Two-dimensional He, odd under reflection: a lower bound from the local energy, built term by term

Electrons 1 and 2 move in the xy plane around a fixed nucleus of charge 2. Their distances from it are a and b, and from each other u, and ∇ acts on the coordinates of both. E is the lowest level with orbital angular momentum 0 whose spatial wave function is odd under y → −y. In atomic units
  H = −∇²/2 + V, with V = −2/a − 2/b + 1/u.
A large variational calculation gives E ≈ −1.27364 (computed), and the continuum for this symmetry starts at −8/9 (the symmetry rules out s orbitals). The task is to prove a lower bound without a basis set.

Use Hylleraas's coordinates s = a + b, t = a − b and u. Let p = ab, and let c = (a² + b² − u²)/(2ab) be the cosine of the angle at the nucleus. So V = 1/u − 2s/p, and the configurations are |t| ≤ u ≤ s. The Cartesian coordinates x₁, y₁, x₂, y₂ are measured from the nucleus. The lowest state is unique and has no nodes beyond those that its symmetry forces, so it is χ times a function of s, t and u that is even in t, where χ = x₁y₂ − y₁x₂. As ∇²χ = 0, ∇²(χf) = χΔf, where Δf = ∇²f + 2∇χ·∇f/χ. Then
  |∇s|² = 2, |∇t|² = 2, |∇u|² = 2, ∇s·∇t = 0, ∇s·∇u = s(1 − c)/u, ∇t·∇u = t(1 + c)/u, Δs = 3s/p, Δt = −3t/p, Δu = 6/u.

The local energy of φ = χ exp(−S) is
  W = Hφ/φ = V + ΔS/2 − |∇S|²/2.
For any state ψ of this form, integration by parts gives ⟨ψ|H − W|ψ⟩ = ∫|∇ψ − ψ∇φ/φ|²/2 ≥ 0, so E ≥ inf W (Barta's inequality). Here S must be finite inside the region. It may have cusps, but no kink across a surface, which would add a delta function to W. W is concave in the coefficients of S, so optimizing them is a convex problem with one constraint for each configuration, and only a few constraints are active. Adding a multiple of f to S changes W at the rate Δf/2 − ∇S·∇f. It can raise the best bound by at most its coefficient times the sum of these rates, weighted by the active constraints' Lagrange multipliers. Limits are for ε → 0⁺. Where W diverges, the constraint is that its leading coefficient is not negative, and the rates are those of that coefficient. The rates use the printed coefficients. Multipliers and optimized values are only computed. The multipliers add up to 1, apart from those where W diverges, and negligible ones are left out. “Proved” means that W ≥ the bound, with its denominators cleared, was verified rigorously for all configurations by Bernstein subdivision. Proved bounds are rounded down, and the gaps and their percentages come from the bounds and E as printed.

Start with S = αs + βu, for which
  W = (3β + 1)/u − α² − β² − αβs(1 − c)/u + (3α − 4)s/(2p).
With β = 0 and α = 1.34, E ≥ −1.8 is proved, which leaves a gap of 0.53 to the computed E.
At the optimum, the active constraints are:
  (1) s = 2/ε, t = 1/ε, u = 1/ε (both far away, in line on the same side of the nucleus): W → −α² − β², multiplier 1
  (2) s = 2 + ε, t = 2, u = 2 (electron 2 at the nucleus, in line on the same side of the nucleus): εW → 3α − 4, multiplier 0.89

Each new term comes from a scan of simple ones, with constants sized from the variational wave function. Every candidate in turn is added, with all the coefficients roughly optimized, and one is picked by how much of the gap it closes, with a penalty for a long Δf. The other candidates shown are sampled afterwards, favouring those that gain, but leaving out any that beat it or nearly tie. Pairs of the candidates shown are tried too, though some may be skipped. A pair is kept only if it looks clearly better than those tried that include the term picked and have no tiny coefficient. The search also tries dropping a term that it added earlier, or changing any constant in it. These tries are reported only when they are adopted.

Round 1. About 100 candidates are tried for a term γf, including these:
  f = ln(5 + a) + ln(5 + b), Δf = 3/(a(5 + a)) − 1/(5 + a)² + 3/(b(5 + b)) − 1/(5 + b)².
  f = t²/(1 + s), Δf = 4/(1 + s) − 6t²/(p(1 + s)) − 3st²/(p(1 + s)²) + 4t²/(1 + s)³.
  f = ln(3 + s), Δf = 3s/(p(3 + s)) − 2/(3 + s)².
  f = a²/(5 + a) + b²/(5 + b), Δf = 8/(5 + a) − 7a/(5 + a)² + 2a²/(5 + a)³ + 8/(5 + b) − 7b/(5 + b)² + 2b²/(5 + b)³.
With all the coefficients optimized again:
  f | rates at (1), (2) | weighted sum | best γ | bound
  ln(5 + a) + ln(5 + b) | 0, 0.6 | 0.53 | 4.6 | −1.41
  t²/(1 + s) | 0.67, −5.3 | −4.0 | no gain (meaning under about 1% of what is left to gain)
  ln(3 + s) | 0, 0.6 | 0.53 | no gain
  a²/(5 + a) + b²/(5 + b) | −2.7, 0 | −2.7 | −0.63 | −1.42
Keep ln(5 + a) + ln(5 + b), so that S = αs + βu + γ(ln(5 + a) + ln(5 + b)).
With γ = 5, β = −0.066 and α = 0.45, E ≥ −1.413 is proved, which leaves a gap of 0.14.
At the optimum, the active constraints are:
  (1) s = 4.96, t = 3.59, u = 3.59 (in line on the same side of the nucleus): multiplier 0.5
  (2) s = 2.8, t = 0.1, u = 2.8 (in line on opposite sides of the nucleus): multiplier 0.5
Constraint (1) lies on u = t, where
  W = (3β + 1)/t + 6γ/((10 + s − t)(s − t)) − 2γ/(10 + s − t)² + 3γ/((5 + 0.5s + 0.5t)(s + t)) − γ/(2(5 + 0.5s + 0.5t)²) + 2(3α − 4)s/(s² − t²) − (α + γ/(10 + s − t) + 0.5γ/(5 + 0.5s + 0.5t))² − (β − γ/(10 + s − t) + 0.5γ/(5 + 0.5s + 0.5t))².

Round 2. About 100 candidates are tried for a term δf, including these:
  f = u²/(3 + s), Δf = 16/(3 + s) − 4s(1 − c)/(3 + s)² − 3su²/(p(3 + s)²) + 4u²/(3 + s)³.
  f = su, Δf = 2s(4 − c)/u + 3su/p. It makes ε²W → −δ² at s = 1/ε + 2, t = 0, u = 2, so δ = 0.
  f = t²/u, Δf = −2t²(3 + 2c)/u³ + 4/u − 6t²/(up).
  f = t²/(s + u), Δf = 4/(s + u) − 6t²/(p(s + u)) − 2t²(5 + 2c)/(u(s + u)²) − 3st²/(p(s + u)²) + 4st²(1 − c)/(u(s + u)³) + 8t²/(s + u)³.
  f = u²/(3 + u), Δf = 16/(3 + u) − 14u/(3 + u)² + 4u²/(3 + u)³.
  f = ln(30 + u²), Δf = 16/(30 + u²) − 8u²/(30 + u²)².
With all the coefficients optimized again:
  f | rates at (1), (2) | weighted sum | best δ | bound
  u²/(3 + s) | 1.44, −1.08 | 0.18 | 0.10 | −1.399
  t²/u | −4.0, 0.71 | −1.6 | −0.070 | −1.336
  t²/(s + u) | −1.3, 0.36 | −0.47 | −0.12 | −1.372
  u²/(3 + u) | 1.1, −0.83 | 0.14 | 0.35 | −1.385
  ln(30 + u²) | 0.24, −0.16 | 0.04 | 1.0 | −1.386
Keep t²/u, so that S = αs + βu + γ(ln(5 + a) + ln(5 + b)) + δt²/u.
With δ = −0.07, γ = 1.7, β = −0.12 and α = 0.95, E ≥ −1.339 is proved, which leaves a gap of 0.065.
At the optimum, the active constraints are:
  (1) s = 2.18, t = 0, u = 1.97 (129° apart as seen from the nucleus): multiplier 0.66
  (2) s = 10.1, t = 7.6, u = 7.6 (in line on the same side of the nucleus): multiplier 0.34
Constraint (1) lies on t = 0, where
  W = −β²(s² − u²)/s² + 2(3α − 4)/s + (3β + 2δ + 1)/u + 6γ/(s(5 + 0.5s)) − γ/(5 + 0.5s)² − (α + βu/s + γ/(5 + 0.5s))².

Round 3. About 90 candidates are tried for a term ηf, including these:
  f = ln(3 + u), Δf = 6/(u(3 + u)) − 2/(3 + u)².
  f = t⁴/(1 + s)⁴, Δf = 24t²/(1 + s)⁴ − 12t⁴/(p(1 + s)⁴) − 12st⁴/(p(1 + s)⁵) + 40t⁴/(1 + s)⁶.
  f = t⁴/(3 + s)⁴, Δf = 24t²/(3 + s)⁴ − 12t⁴/(p(3 + s)⁴) − 12st⁴/(p(3 + s)⁵) + 40t⁴/(3 + s)⁶.
  f = u²/s, Δf = 4(3 + c)/s + 4u²/s³ − 3u²/(sp).
With all the coefficients optimized again:
  f | rates at (1), (2) | weighted sum | best η | bound
  ln(3 + u) | −0.13, 0.078 | −0.059 | −0.77 | −1.312
  t⁴/(1 + s)⁴ | 0, 0.097 | 0.033 | 0.14 | −1.332
  t⁴/(3 + s)⁴ | 0, 0.039 | 0.013 | 0.44 | −1.332
  u²/s | −1.08, 2.22 | 0.042 | no gain
Keep ln(3 + u), so that S = αs + βu + γ(ln(5 + a) + ln(5 + b)) + δt²/u + η ln(3 + u).
With η = −0.8, δ = −0.055, γ = 2.7, β = 0.02 and α = 0.79, E ≥ −1.315 is proved, which leaves a gap of 0.041.
At the optimum, the active constraints are:
  (1) s = 4.1, t = 2.24, u = 3.18 (82° apart as seen from the nucleus): multiplier 0.73
  (2) s = 2, t = 0, u = 1.36 (86° apart as seen from the nucleus): multiplier 0.22
  (3) s = 1/ε + 2.1, t = 1/ε, u = 1/ε + 2.1 (electron 1 far away, in line on opposite sides of the nucleus): multiplier 0.05
Constraint (3) lies on s = 1/ε + ℓ, t = 1/ε, u = 1/ε + ℓ for some ℓ, where
  W → (3α − 6δ − 4)/ℓ + 3γ/(ℓ(5 + 0.5ℓ)) − γ/(2(5 + 0.5ℓ)²) − (α + β − δ + 0.5γ/(5 + 0.5ℓ))² − (2δ − 0.5γ/(5 + 0.5ℓ))².

Round 4. About 90 candidates are tried for a term ζf, including these:
  f = u²/(20 + s²), Δf = 16/(20 + s²) − 8s²(1 − c)/(20 + s²)² − 4u²/(20 + s²)² − 6s²u²/(p(20 + s²)²) + 16s²u²/(20 + s²)³.
  f = st²/(50 + s² + t²), Δf = 4s/(50 + s² + t²) − 3st²/(p(50 + s² + t²)) − 32st²/(50 + s² + t²)² − 6s³t²/(p(50 + s² + t²)²) + 6st⁴/(p(50 + s² + t²)²) + 16s³t²/(50 + s² + t²)³ + 16st⁴/(50 + s² + t²)³.
  f = u²/(5 + s²), Δf = 16/(5 + s²) − 8s²(1 − c)/(5 + s²)² − 4u²/(5 + s²)² − 6s²u²/(p(5 + s²)²) + 16s²u²/(5 + s²)³.
  f = t²/(3 + s)³, Δf = 4/(3 + s)³ − 6t²/(p(3 + s)³) − 9st²/(p(3 + s)⁴) + 24t²/(3 + s)⁵.
With all the coefficients optimized again:
  f | rates at (1), (2), (3) | weighted sum | best ζ | bound
  u²/(20 + s²) | 0.018, 0.14, 0 | 0.044 | 0.21 | −1.310
  st²/(50 + s² + t²) | −0.14, 0.074, −0.38 | −0.10 | −0.19 | −1.303
  u²/(5 + s²) | 0.062, 0.26, 0 | 0.10 | 0.047 | −1.309
  t²/(3 + s)³ | 0.000099, 0.016, 0 | 0.0036 | 2.7 | −1.306
Keep st²/(50 + s² + t²), so that S = αs + βu + γ(ln(5 + a) + ln(5 + b)) + δt²/u + η ln(3 + u) + ζst²/(50 + s² + t²).
With ζ = −0.2, η = −0.7, δ = −0.04, γ = 1.9, β = 0.005 and α = 0.915, E ≥ −1.304 is proved, which leaves a gap of 0.030.
At the optimum, the active constraints are:
  (1) s = 3.76, t = 1.79, u = 2.57 (68° apart as seen from the nucleus): multiplier 0.678
  (2) s = 3.3, t = 0, u = 3.3 (in line on opposite sides of the nucleus): multiplier 0.32
  (3) s = 1/ε + 3, t = 1/ε, u = 1/ε + 3 (electron 1 far away, in line on opposite sides of the nucleus): multiplier 0.002
  (4) s = ε, t = 0, u = ε (both at the nucleus, in line on opposite sides of the nucleus): εW → 6α + 3β + 6γ/5 + 2δ + η − 7, multiplier 0.046
Constraint (2) lies on s = u, t = 0, where
  W = (6α + 3β + 2δ − 7)/u + 3η/(u(3 + u)) − η/(3 + u)² + 6γ/(u(5 + 0.5u)) − γ/(5 + 0.5u)² + 2ζu/(50 + u²) − (α + β + η/(3 + u) + γ/(5 + 0.5u))².

Round 5. About 90 candidates are tried for a term κf, including these:
  f = t²/s, Δf = 4/s + 4t²/s³ − 9t²/(sp).
  f = u²/(1 + s)³, Δf = 16/(1 + s)³ − 12s(1 − c)/(1 + s)⁴ − 9su²/(p(1 + s)⁴) + 24u²/(1 + s)⁵.
  f = ln(2 + a²) + ln(2 + b²), Δf = 8/(2 + a²) − 4a²/(2 + a²)² + 8/(2 + b²) − 4b²/(2 + b²)².
  f = t²u/(3 + s)³, Δf = 2t²(5 + 2c)/(u(3 + s)³) + 4u/(3 + s)³ − 6t²u/(p(3 + s)³) + 6st²(c − 1)/(u(3 + s)⁴) − 9st²u/(p(3 + s)⁴) + 24t²u/(3 + s)⁵.
  f = t²u/(10 + s)³, Δf = 2t²(5 + 2c)/(u(10 + s)³) + 4u/(10 + s)³ − 6t²u/(p(10 + s)³) + 6st²(c − 1)/(u(10 + s)⁴) − 9st²u/(p(10 + s)⁴) + 24t²u/(10 + s)⁵.
With all the coefficients optimized again:
  f | rates at (1), (2), (3), (4) | weighted sum | best κ | bound
  t²/s | 0.11, 0.61, 0.52, 2 | 0.36 | 0.020 | −1.2978
  u²/(1 + s)³ | 0.052, −0.073, 0, 0 | 0.012 | no gain
  ln(2 + a²) + ln(2 + b²) | −0.055, −0.32, −0.32, 0 | −0.14 | −0.017 | −1.3014
  t²u/(3 + s)³ | 0.019, 0.026, 0, 0 | 0.021 | 0.53 | −1.2947
  t²u/(10 + s)³ | 0.0017, 0.0028, 0, 0 | 0.0020 | 2.7 | −1.2985
Keep t²u/(3 + s)³, so that S = αs + βu + γ(ln(5 + a) + ln(5 + b)) + δt²/u + η ln(3 + u) + ζst²/(50 + s² + t²) + κt²u/(3 + s)³.
With κ = 0.5, ζ = −0.3, η = −0.7, δ = −0.036, γ = 1.8, β = 0 and α = 0.936, E ≥ −1.296 is proved, which leaves a gap of 0.022.
At the optimum, the active constraints are:
  (1) s = 3.21, t = 1.29, u = 2.26 (78° apart as seen from the nucleus): multiplier 0.84
  (2) s = 4, t = 0, u = 4 (in line on opposite sides of the nucleus): multiplier 0.11
  (3) s = 1/ε + 4, t = 1/ε, u = 1/ε + 4 (electron 1 far away, in line on opposite sides of the nucleus): multiplier 0.05
  (4) s = 3 + ε, t = 3, u = 3 (electron 2 at the nucleus, in line on the same side of the nucleus): εW → 3α + 3γ/5 − 6δ − 27ζ/68 − 7κ/16 − 4, multiplier 0.034
  (5) s = ε, t = 0, u = ε (both at the nucleus, in line on opposite sides of the nucleus): εW → 6α + 3β + 6γ/5 + 2δ + η − 7, multiplier 0.013

Round 6. About 45 candidates are tried for a term νf, including these:
  f = u²/(3 + s)³, Δf = 16/(3 + s)³ − 12s(1 − c)/(3 + s)⁴ − 9su²/(p(3 + s)⁴) + 24u²/(3 + s)⁵.
  f = u/(3 + s)², Δf = 6/(u(3 + s)²) − 4s(1 − c)/(u(3 + s)³) − 6su/(p(3 + s)³) + 12u/(3 + s)⁴.
  f = t²/(3 + u)², Δf = 4/(3 + u)² − 6t²/(p(3 + u)²) − 4t²(5 + 2c)/(u(3 + u)³) + 12t²/(3 + u)⁴.
  f = su²/(50 + s² + t²).
  f = u³/(3 + s)², Δf = 30u/(3 + s)² − 12su(1 − c)/(3 + s)³ − 6su³/(p(3 + s)³) + 12u³/(3 + s)⁴.
  f = 1/(20 + s + u), Δf = −6/(u(20 + s + u)²) − 3s/(p(20 + s + u)²) + 8/(20 + s + u)³ + 4s(1 − c)/(u(20 + s + u)³).
  f = ln(30 + u²).
With all the coefficients optimized again:
  f | rates at (1), (2), (3), (4), (5) | weighted sum | best ν | bound
  u²/(3 + s)³ | 0.010, −0.023, 0, −0.063, 0 | 0.0037 | 0.58 | −1.2931
  u/(3 + s)² | 0.0074, −0.015, 0, −0.083, 0.33 | 0.0060 | 0.48 | −1.2940
  t²/(3 + u)² | −0.0034, 0.041, 0, −0.5, 0 | −0.015 | −0.33 | −1.2907
  su²/(50 + s² + t²) | 0.192, −0.625, −2.18, 0.397, 0 | −0.0030 | no gain
  u³/(3 + s)² | 0.364, −1.06, −3.70, −0.75, 0 | −0.021 | no gain
  1/(20 + s + u) | 0.000031, 0.0031, 0, −0.0044, −0.023 | −0.000082 | −25 | −1.2932
  ln(30 + u²) | 0.075, −0.24, 0, 0, 0 | 0.037 | 0.56 | −1.2911
Some of their pairs, including the one that looked best, as νf + τg:
  f | g | best ν, τ | bound
  u/(3 + s)² | t²/(3 + u)² | 0.71, −0.39 | −1.2888
  u/(3 + s)² | ln(30 + u²) | 0.70, 0.30 | −1.2862
  u²/(3 + s)³ | t²/(3 + u)² | 0.49, −0.38 | −1.2893
  u/(3 + s)² | u³/(3 + s)² | 0.93, −0.031 | −1.2934
Keep u/(3 + s)² and ln(30 + u²), so that S = αs + βu + γ(ln(5 + a) + ln(5 + b)) + δt²/u + η ln(3 + u) + ζst²/(50 + s² + t²) + κt²u/(3 + s)³ + νu/(3 + s)² + τ ln(30 + u²).
With τ = 0.3, ν = 0.7, κ = 0.46, ζ = −0.2, η = −0.7, δ = −0.046, γ = 1.7, β = −0.065 and α = 0.966, E ≥ −1.2867 is proved, which leaves a gap of 0.013.

In all, S = 0.966s − 0.065u + 1.7(ln(5 + a) + ln(5 + b)) − 0.046t²/u − 0.7 ln(3 + u) − 0.2st²/(50 + s² + t²) + 0.46t²u/(3 + s)³ + 0.7u/(3 + s)² + 0.3 ln(30 + u²)
gives E ≥ −1.2867. The gap is 2.5% of the first one, and 3.4% of the binding energy. Optimized, all the terms give −1.2862, and leaving out one that was added earlier would give:
  without ln(5 + a) + ln(5 + b): −1.402
  without t²/u: −1.341
  without ln(3 + u): −1.299
  without st²/(50 + s² + t²): −1.308
  without t²u/(3 + s)³: −1.296
  without u/(3 + s)²: −1.2911